Moment hierarchy for the transverse-field Ising ferromagnet on a bond-depleted square lattice, J = (−0.2, −1), h = 1.2

Spins 1/2 with Pauli matrices X, Y, Z sit on an infinite square lattice with 1/5 of its bonds removed. Its 2D cell has five sites (A, B1 to B4), and B1(0,1) is B1 shifted by (0,1) cells. Each cell's eight bonds form two symmetry classes:
class 1, J₁ = −0.2: A–B1(0,1), A–B2, A–B3(1,0), A–B4(1,1) (making four-arm stars)
class 2, J₂ = −1: B1–B2, B1–B4, B2–B3, B3–B4 (making squares)
H = Σ J ZᵢZⱼ − h Σ Xᵢ counts each bond once, with h = 1.2. Bound the ground-state energy per site, e.

Bounds and proved ranges are rounded outwards (lower ends down, upper ends up). Gaps and percentages come from the printed numbers.

Let z₁, z₂ be the means of ⟨ZZ⟩ over each class and x(A), x(B) those of ⟨X⟩ over each letter's sites. Then e = −0.16 z₁ − 0.8 z₂ − 0.24 x(A) − 0.96 x(B). Squares give a first bound. Products are symmetrized, so that anticommuting strings cancel, and a string outside H is bounded by ±1.
Call A site 0 and B2, B1(0,1), B3(1,0), B4(1,1) sites 1 to 4, with T₁ = Z₀Z₁+Z₀Z₂+Z₀Z₃+Z₀Z₄ and T₂ = X₀. For V = −1.2 + 0.17 T₁ + T₂,
  0 ≤ V² = 1.44 − 0.408 T₁ − 2.4 T₂ + 0.0289 T₁² + 0.34 T₁T₂ + T₂².
On average T₁ = 4z₁, T₂ = x(A), T₁² ≤ 16, T₁T₂ = 0 and T₂² = 1, so −1.632 z₁ − 2.4 x(A) ≥ −2.9024.
Call B1 site 0 and A(0,−1), B2, B4 sites 1 to 3, with T₁ = Z₀Z₁, T₂ = Z₀Z₂+Z₀Z₃ and T₃ = X₀. For V = −1.3 + 0.42 T₂ + T₃,
  0 ≤ V² = 1.69 − 1.092 T₂ − 2.6 T₃ + 0.1764 T₂² + 0.84 T₂T₃ + T₃².
On average T₂ = 2z₂, T₃ = x(B), T₂² ≤ 4, T₂T₃ = 0 and T₃² = 1, so −2.184 z₂ − 2.6 x(B) ≥ −3.3956.
Multiplying by 5/51 and 0.3663 and adding gives e ≥ −1.52836 + R, with the remainder R = −0.0000008 z₂ − 0.00471 x(A) − 0.00762 x(B) (rounded away from zero). Since z₂ ≤ 1, x(A) ≤ 1 and x(B) ≤ 1, R ≥ −0.01234. So e ≥ −1.5407.

Any state bounds e from above. These repeat a unit along the given cell vectors, perhaps with commuting or disjoint gates on top, so that interval arithmetic can evaluate them on the infinite lattice.
optimized unit | repeated by | e ≤
five unentangled spins | (1,0) (0,1) | −1.3609
five spins with 8 commuting gates exp(−iθSᶻSᶻ), one a bond, in local axes | (1,0) (0,1) | −1.3813
one 15-site cluster | (1,1) (1,−2) | −1.4034
one 15-site cluster joined by three 4-site gates | (1,1) (1,−2) | −1.4068

The matrix ⟨P†Q⟩ over any list of operators is positive semidefinite in every state. A ground state averaged over symmetries keeps its energy, so entries can be equated under translations and 4 point operations, and many vanish or coincide by spin symmetries and time reversal. Optimizing over the remaining entries, or moments, is a semidefinite program, whose dual certificate is verified in interval arithmetic. Lists are centred on A and B1, with 1 included, and reach is the sum of an operator's sites' distances from the centre, in bonds. For example, with A, B2, B1(0,1), B3(1,0) as sites 0 to 3, the matrix's real part includes
P \ Q | Z₀ | Z₁ | Z₂ | Z₃ | iY₀
Z₀ | 1 | z₁ | z₁ | z₁ | x(A)
Z₁ | z₁ | 1 | ⟨Z₁Z₂⟩ | ⟨Z₁Z₂⟩ | 0
Z₂ | z₁ | ⟨Z₁Z₂⟩ | 1 | ⟨Z₂Z₃⟩ | 0
Z₃ | z₁ | ⟨Z₁Z₂⟩ | ⟨Z₂Z₃⟩ | 1 | 0
iY₀ | x(A) | 0 | 0 | 0 | 1

rung | operators added (how many at each centre) | moments | e ≥ | relative gap to −1.4068 | uncertified z₁, z₂, x(A), x(B) | seconds
1 | X, Y, Z to reach 1 (15+12); H's own bond strings to reach 1 (4+3) | 32 | −1.4614 | 3.9% | 0.35, 0.64, 0.91, 0.70 | <0.1
2 | X, Y, Z to reach 2 (39+30); H's own bond strings to reach 3 (12+10) | 157 | −1.4303 | 1.7% | 0.26, 0.63, 0.92, 0.69 | <0.1
3 | other Pauli strings on bonds to reach 1 (32+24) | 321 | −1.4147 | 0.56% | 0.24, 0.58, 0.94, 0.71 | 0.1
4 | products of spins two steps apart to reach 2 (126+81) | 1085 | −1.4104 | 0.26% | 0.19, 0.56, 0.95, 0.73 | 0.9
5 | three-spin products to reach 2 (162+81) | 1193 | −1.4101 | 0.23% | 0.19, 0.56, 0.95, 0.73 | 2
6 | X, Y, Z to reach 3 (63+63); other Pauli strings on bonds to reach 3 (96+80) | 4028 | −1.4088 | 0.14% | 0.16, 0.56, 0.96, 0.74 | 20
Three-spin products live on connected triples.

Starting from rung 5's −1.4101, each group of operators is either dropped or extended by one shell, and the extensions' gains were used to choose rung 6:
operators | e ≥ if dropped | next reach (how many) | moments | e ≥ if extended
X, Y, Z | −1.4102 | 3 (63+63) | 2643 | −1.4092
H's own bond strings | −1.4106 | 5 (28+23) | 1991 | −1.4100
other Pauli strings on bonds | −1.4102 | 3 (96+80) | 3128 | −1.4097
products of spins two steps apart | −1.4115 | not run | – | –
three-spin products | −1.4104 | not run | – | –
Dropping products of spins two steps apart costs most, 0.0014 or 42% of that rung's gap. Of the extensions that were run, that of X, Y, Z gains most, 0.0009 or 27% of that rung's gap. Adding other Pauli strings on bonds gained 0.0156 at first, but only 0.0001 of that is lost by dropping them now.

Rung 6 raises the −1.5407 worked out above to −1.4088, with a separate certificate that isn't printed. So −1.4088 ≤ e ≤ −1.4068. Quantum Monte Carlo on 980 sites at temperature 1/10 gives an uncertified −1.4071 ± 0.0004. Minimizing and maximizing a mean under rung 5 and e ≤ −1.4068 bounds it too.
symmetry-averaged mean | rung 6, uncertified | best trial state | proved range
z₁ | 0.161 | 0.105 | 0.076 to 0.314
z₂ | 0.559 | 0.547 | 0.488 to 0.633
x(A) | 0.959 | 0.977 | not run
x(B) | 0.736 | 0.748 | 0.664 to 0.793
ZZ on A–B1 (2 steps) | 0.135 | not run | 0.048 to 0.295
ZZ on A–B3 (2 steps) | 0.135 | not run | 0.048 to 0.295
ZZ on A–B4 (3 steps) | 0.129 | not run | 0.038 to 0.299
ZZ on A–A(1,0) (3 steps) | 0.075 | not run | not run
ZZ on A–B2(0,−1) (4 steps) | 0.128 | not run | not run

At other values of h, rung 5 and a state with commuting gates, its repeating unit and angles chosen afresh for each row, give these bounds, beside the rung's uncertified means:
h | e ≥ | e ≤ | relative gap | z₁ | z₂ | x(A) | x(B) | ZZ on A–B1
0.45 | −1.0215 | −1.0211 | 0.039% | 0.85 | 0.96 | 0.50 | 0.21 | 0.84
0.7 | −1.1082 | −1.1058 | 0.22% | 0.67 | 0.88 | 0.69 | 0.36 | 0.67
0.95 | −1.2358 | −1.2254 | 0.85% | 0.44 | 0.74 | 0.84 | 0.54 | 0.43
1.45 | −1.6158 | −1.5794 | 2.3% | 0.10 | 0.44 | 0.98 | 0.83 | 0.07
1.7 | −1.8369 | −1.8131 | 1.3% | 0.08 | 0.36 | 0.99 | 0.88 | 0.04
2.2 | −2.3016 | −2.2900 | 0.51% | 0.05 | 0.26 | 0.99 | 0.94 | 0.02